The bottom of a frustrated band on an infinite decorated chain of four sites per cell

The operator cᵢ† puts a particle on site i. H is the sum of h over all shifts of the site numbers by multiples of 4. Enclose the lowest one-particle energy E₀ for
  (a) h = (−c₁†c₂ − c₁†c₄ − c₂†c₃ − c₃†c₄ + c₃†c₆ − c₃†c₈ − c₄†c₇ − c₄†c₈ + h.c.) − c₁†c₁ + c₂†c₂ + c₃†c₃ + 2c₄†c₄
  (b) h = (−2c₁†c₂ + c₁†c₄ + c₂†c₃ − 2c₃†c₄ + c₃†c₆ − 2c₃†c₈ + c₄†c₇ − 2c₄†c₈ + h.c.) − c₁†c₁ + c₂†c₂ − c₃†c₃ + 2c₄†c₄
  (c) h = (c₁†c₂ + c₁†c₄ + c₂†c₃ + c₃†c₄ + c₃†c₆ + 2c₃†c₈ + c₄†c₇ + 2c₄†c₈ + h.c.) + c₁†c₁ + 2c₃†c₃
  (d) h = (c₁†c₂ + c₁†c₄ − c₂†c₃ − 2c₃†c₄ + c₃†c₆ − c₃†c₈ − c₄†c₇ − 2c₄†c₈ + h.c.)

Bounds are rounded outwards (lower ones down, upper ones up). Percentages come from the rounded numbers as printed.

(a) For amplitudes that gain a phase z = exp(ik) per cell, H becomes
  [−1, −1, 0, −1]
  [−1, 1, −1 + z⁻¹, 0]
  [0, −1 + z, 1, −1 − z − z⁻¹]
  [−1, 0, −1 − z⁻¹ − z, 2 − z − z⁻¹]
Making every hopping negative can only lower E₀, as replacing ψ by |ψ| shows. The least ratio Hψ/ψ of any positive ψ is then a lower bound (Barta). With all hoppings negative and z = 1, (5, 5, 8, 8) goes to (−18, −16, −26, −29), so E₀ ≥ −29/8 ≥ −3.63.

With the true signs, and x = cos k in [−1, 1], the leading minors of H + 3 are
  2
  7
  4x + 24 ≥ 20, least at x = −1
  −32x² − 60x + 97 ≥ 5, least at x = 1
The last is never negative and the others are positive, so by Sylvester's criterion E₀ ≥ −3. But det(H + 2.9) = −29.24x² − 53.418x + 82.2551 is −0.4029 at x = 1, so a level lies below −2.9.

Hence −3 ≤ E₀ ≤ −2.9, a gap of 2.7% of the upper bound's depth below the spectrum's mean (at 3/4). Numerically (uncertified) E₀ ≈ −2.9081, so the lower bound has 92% of the slack.

(b) Now H(z) is
  [−1, −2, 0, 1]
  [−2, 1, 1 + z⁻¹, 0]
  [0, 1 + z, −1, −2 − 2z + z⁻¹]
  [1, 0, −2 − 2z⁻¹ + z, 2 − 2z − 2z⁻¹]
With all hoppings negative and z = 1, (1, 1, 3, 3) goes to (−6, −7, −20, −22), so E₀ ≥ −22/3 ≥ −7.34.

With the true signs, the leading minors of H + 5.3 are
  4.3
  23.09
  −8.6x + 90.687 ≥ 82.087, least at x = 1
  227.12x² − 527.888x + 316.7551 ≥ 15.9871, least at x = 1
So E₀ ≥ −5.3. But det(H + 5.2) = 217.92x² − 495.312x + 275.4496 is −1.9424 at x = 1, so a level lies below −5.2.

Hence −5.3 ≤ E₀ ≤ −5.2, a gap of 1.8% of the upper bound's depth below the spectrum's mean (at 1/4). Numerically E₀ ≈ −5.2114, so the lower bound has 89% of the slack.

(c) Now H(z) is
  [1, 1, 0, 1]
  [1, 0, 1 + z⁻¹, 0]
  [0, 1 + z, 2, 1 + 2z + z⁻¹]
  [1, 0, 1 + 2z⁻¹ + z, 2z + 2z⁻¹]
With all hoppings negative and z = 1, (2, 2, 5, 9) goes to (−9, −12, −30, −58), so E₀ ≥ −58/9 ≥ −6.45.

With the true signs, the leading minors of H + 4.8 are
  5.8
  26.84
  −11.6x + 170.912 ≥ 159.312, least at x = 1
  −265.12x² + 460.928x + 732.0576 ≥ 6.0096, least at x = −1
So E₀ ≥ −4.8. But det(H + 4.7) = −255.92x² + 431.252x + 673.4771 is −13.6949 at x = −1, so a level lies below −4.7.

Hence −4.8 ≤ E₀ ≤ −4.7, a gap of 1.8% of the upper bound's depth below the spectrum's mean (at 3/4). Numerically E₀ ≈ −4.7706, so the upper bound has 71% of the slack.

(d) Now H(z) is
  [0, 1, 0, 1]
  [1, 0, −1 + z⁻¹, 0]
  [0, −1 + z, 0, −2 − z − z⁻¹]
  [1, 0, −2 − z⁻¹ − z, −2z − 2z⁻¹]
With all hoppings negative and z = 1, (1, 1, 2, 3) goes to (−4, −5, −14, −21), so E₀ ≥ −7.

With the true signs, the leading minors of H + 6.6 are
  6.6
  42.56
  13.2x + 267.696 ≥ 254.496, least at x = −1
  −219.04x² − 1326.144x + 1550.9936 ≥ 5.8096, least at x = 1
So E₀ ≥ −6.6. But det(H + 6.5) = −213x² − 1268x + 1449.0625 is −31.9375 at x = 1, so a level lies below −6.5.

Hence −6.6 ≤ E₀ ≤ −6.5, a gap of 1.5% of the upper bound's depth below the spectrum's mean (at 0). Numerically E₀ ≈ −6.5852, so the upper bound has 85% of the slack.